Building Bazley's bound for ¹A′ and ³A′ in LiH₂³⁺ (isosceles triangle with apex angle 45°, R = 1.25 bohr)

Two electrons move in the continuum around fixed nuclei: Li and H(2) are each a distance R from H(1), at an angle of 45°, where R = 1.25. In atomic units Ĥ = h₁ + h₂ + 1/r₁₂, with h = −∇²/2 − 3/r_Li − 1/r_H(1) − 1/r_H(2). Energies omit the nuclear repulsion, 3/0.9567 + 1/1.25 + 3/1.25 ≈ 6.336. The point group is Cs, with Li at (0.37, 0, 0), H(1) at (−0.73, −0.60, 0) and H(2) at (−0.38, 0.60, 0). In each of the sectors ¹A′ (totally symmetric) and ³A′, the levels are E₀ ≤ E₁ ≤ …, with each multiplet counted once. Which configurations carry the lower bound on E₀?

Bounds are rounded outwards (lower ones down, upper ones up). Gaps and percentages come from the printed numbers.

The states of h below −0.98 are counted by the eigenvalues above 1 of its Birman–Schwinger kernel. Expanding that in 1518 Sturmians, with a bound on the rest, shows that eigenvalue number 15 is at most 0.924, so there are only 14: 10×a′ + 4×a″. Gaussian orbitals |i⟩ approximate those, and 11×a′ + 4×a″ more, marked °, allow for correlation. Bounds on their residuals prove h ≥ Σ eᵢ|i⟩⟨i| − 0.98(1 − P), where P projects on all 29. These are the main ones used below, with their radius about the centre of charge, their mean inverse distance from each kind of centre (which shows where they sit) and their e:

orbital | √⟨r²⟩ | ⟨1/r_Li⟩ | ⟨1/r_H(1)⟩ | ⟨1/r_H(2)⟩ | e
1a′ | 0.648 | 2.96 | 0.84 | 1.12 | −6.390
2a′ | 1.16 | 1.12 | 1.21 | 1.23 | −3.207
3a′ | 1.29 | 0.94 | 0.97 | 1.08 | −2.772
4a′ | 1.9 | 0.88 | 0.51 | 0.59 | −2.129
5a′ | 2.1 | 0.63 | 0.70 | 0.61 | −1.510
6a′ | 2.3 | 0.56 | 0.59 | 0.60 | −1.445
7a′ | 2.6 | 0.51 | 0.50 | 0.50 | −1.358
10a′ | 3.7 | 0.43 | 0.30 | 0.34 | −1.065
12a′° | 2.3 | 0.87 | 0.68 | 0.91 | −0.577
13a′° | 2.5 | 0.71 | 0.73 | 0.78 | −0.504
16a′° | 2.4 | 0.79 | 0.66 | 0.79 | −0.330
21a′° | 1.1 | 4.06 | 0.77 | 0.99 | 3.542

Without repulsion a configuration has its bare energy, the sum of its e. A state with an electron outside P is only known to lie above −6.390 − 0.98 = −7.370, a ceiling on every bound from these orbitals. Bazley's projection restores part of the repulsion: by Cauchy–Schwarz, 1/r₁₂ is at least the operator that is (Q r₁₂ Q)⁻¹ on a set Q of configurations and 0 elsewhere, so that replacement lowers every level. A bound is set either by an eigenvalue of the matrix inside Q or by something left outside. Q starts from the lowest configuration. Each later step adds the lowest one outside if that holds the bound down, and otherwise the one that gains most at that step. The first few give a certificate: with their bare energies D on a diagonal and a rounded matrix M ≥ Q r₁₂ Q, completing squares in D + M⁻¹ − x leaves as many negative ones as there are eigenvalues below x. That is done with the exact M⁻¹ and shown rounded, without terms under 0.0005, and rounding M and x can leave it a little below the table's row for the same configurations. The conclusions use each table's last row, and not these short certificates.

¹A′ has 21·22/2 (a′⊗a′) + 8·9/2 (a″⊗a″) = 267 configurations. From above, 256 correlated Gaussians give −11.0700, which leaves 1.7100 to recover from bare (1a′)².

added to Q | its bare energy | bound set by | E₀ ≥ | recovered
(1a′)² | −6.390 − 6.390 = −12.780 | Q's matrix | −11.415 | 79.8%
1a′ 4a′ | −6.390 − 2.129 = −8.519 | Q's matrix | −11.384 | 81.6%
1a′ 2a′ | −6.390 − 3.207 = −9.597 | Q's matrix | −11.359 | 83.1%
1a′ 21a′° | −6.390 + 3.542 = −2.848 | Q's matrix | −11.334 | 84.6%
1a′ 13a′° | −6.390 − 0.504 = −6.894 | Q's matrix | −11.324 | 85.1%
1a′ 10a′ | −6.390 − 1.065 = −7.455 | Q's matrix | −11.310 | 86.0%
1a′ 16a′° | −6.390 − 0.330 = −6.720 | Q's matrix | −11.295 | 86.8%
all 267 |  | Q's matrix | −11.166 | 94.4%

For the first three, with x = −11.363:

rows of M | rows of M⁻¹, to four decimals | diagonal of D + M⁻¹ − x
0.734  −0.183  −0.160 | 1.4356  0.1442  0.1711 | 0.0186
−0.183  1.676  0.123 | 0.1442  0.6155  −0.0425 | 3.4595
−0.160  0.123  1.239 | 0.1711  −0.0425  0.8334 | 2.5994

The quadratic form is about 3.460(v₂ + 0.042v₁ − 0.012v₃)² + 2.599(v₃ + 0.067v₁)² + 0.0011v₁². Outside Q nothing is below 1a′ 3a′ at −9.162, so E₀ ≥ −11.363, against the table's −11.359.

³A′ has 21·20/2 (a′⊗a′) + 8·7/2 (a″⊗a″) = 238 configurations. From above, 256 correlated Gaussians give −8.7976, which leaves 0.7994 to recover from bare 1a′ 2a′.

added to Q | its bare energy | bound set by | E₀ ≥ | recovered
1a′ 2a′ | −6.390 − 3.207 = −9.597 | 1a′ 3a′ | −9.162 | 54.4%
1a′ 3a′ | −6.390 − 2.772 = −9.162 | Q's matrix | −8.881 | 89.6%
2a′ 4a′ | −3.207 − 2.129 = −5.336 | Q's matrix | −8.874 | 90.4%
1a′ 6a′ | −6.390 − 1.445 = −7.835 | Q's matrix | −8.868 | 91.2%
1a′ 12a′° | −6.390 − 0.577 = −6.967 | Q's matrix | −8.862 | 91.9%
1a′ 7a′ | −6.390 − 1.358 = −7.748 | Q's matrix | −8.857 | 92.6%
1a′ 5a′ | −6.390 − 1.510 = −7.900 | Q's matrix | −8.855 | 92.8%
all 238 |  | Q's matrix | −8.807 | 98.8%

For the first three, with x = −8.875:

rows of M | rows of M⁻¹, to four decimals | diagonal of D + M⁻¹ − x
1.396  −0.038  −0.180 | 0.7244  0.0193  0.0582 | 0.0024
−0.038  1.423  0.002 | 0.0193  0.7033  0.0009 | 0.4163
−0.180  0.002  2.238 | 0.0582  0.0009  0.4515 | 3.9905

The quadratic form is about 3.991(v₃ + 0.015v₁)² + 0.416(v₂ + 0.046v₁)² + 0.0006v₁². Outside Q nothing is below 1a′ 4a′ at −8.519, so E₀ ≥ −8.875, against the table's −8.874.

Taking out of the full Q every configuration with an orbital of one symmetry lowers the bounds by:

orbitals | ¹A′ | ³A′
a′ | 1.614 (to bare (1a′)²) | 0.790 (to bare 1a′ 2a′)
a″ | 0.025 | 0.004

The full bounds took 9.0 s. In the vector that attains each (uncertified), the slack comes from the projected repulsion and from replacing h by e. Those two parts reach from the unrounded bound up to that vector's own true energy, and so need not add up to the gap to the Gaussians' upper bound. That gap is also given relative to the ionization energy (the ion's ground energy, from a separate trial function, less this level's upper bound: −6.389 + 11.070 = 4.681 for ¹A′, −6.389 + 8.797 = 2.408 for ³A′).

sector | leading weights | true − projected repulsion | ⟨h₁ + h₂⟩ − bare | gap
¹A′ | (1a′)² 0.979, 1a′ 2a′ 0.0096, 1a′ 4a′ 0.0057 | 1.6226 − 1.5197 = 0.1029 | 0.0049 | 0.0960 (2.1%)
³A′ | 1a′ 2a′ 0.983 | 0.7664 − 0.7594 = 0.0070 | 0.0051 | 0.0094 (0.39%)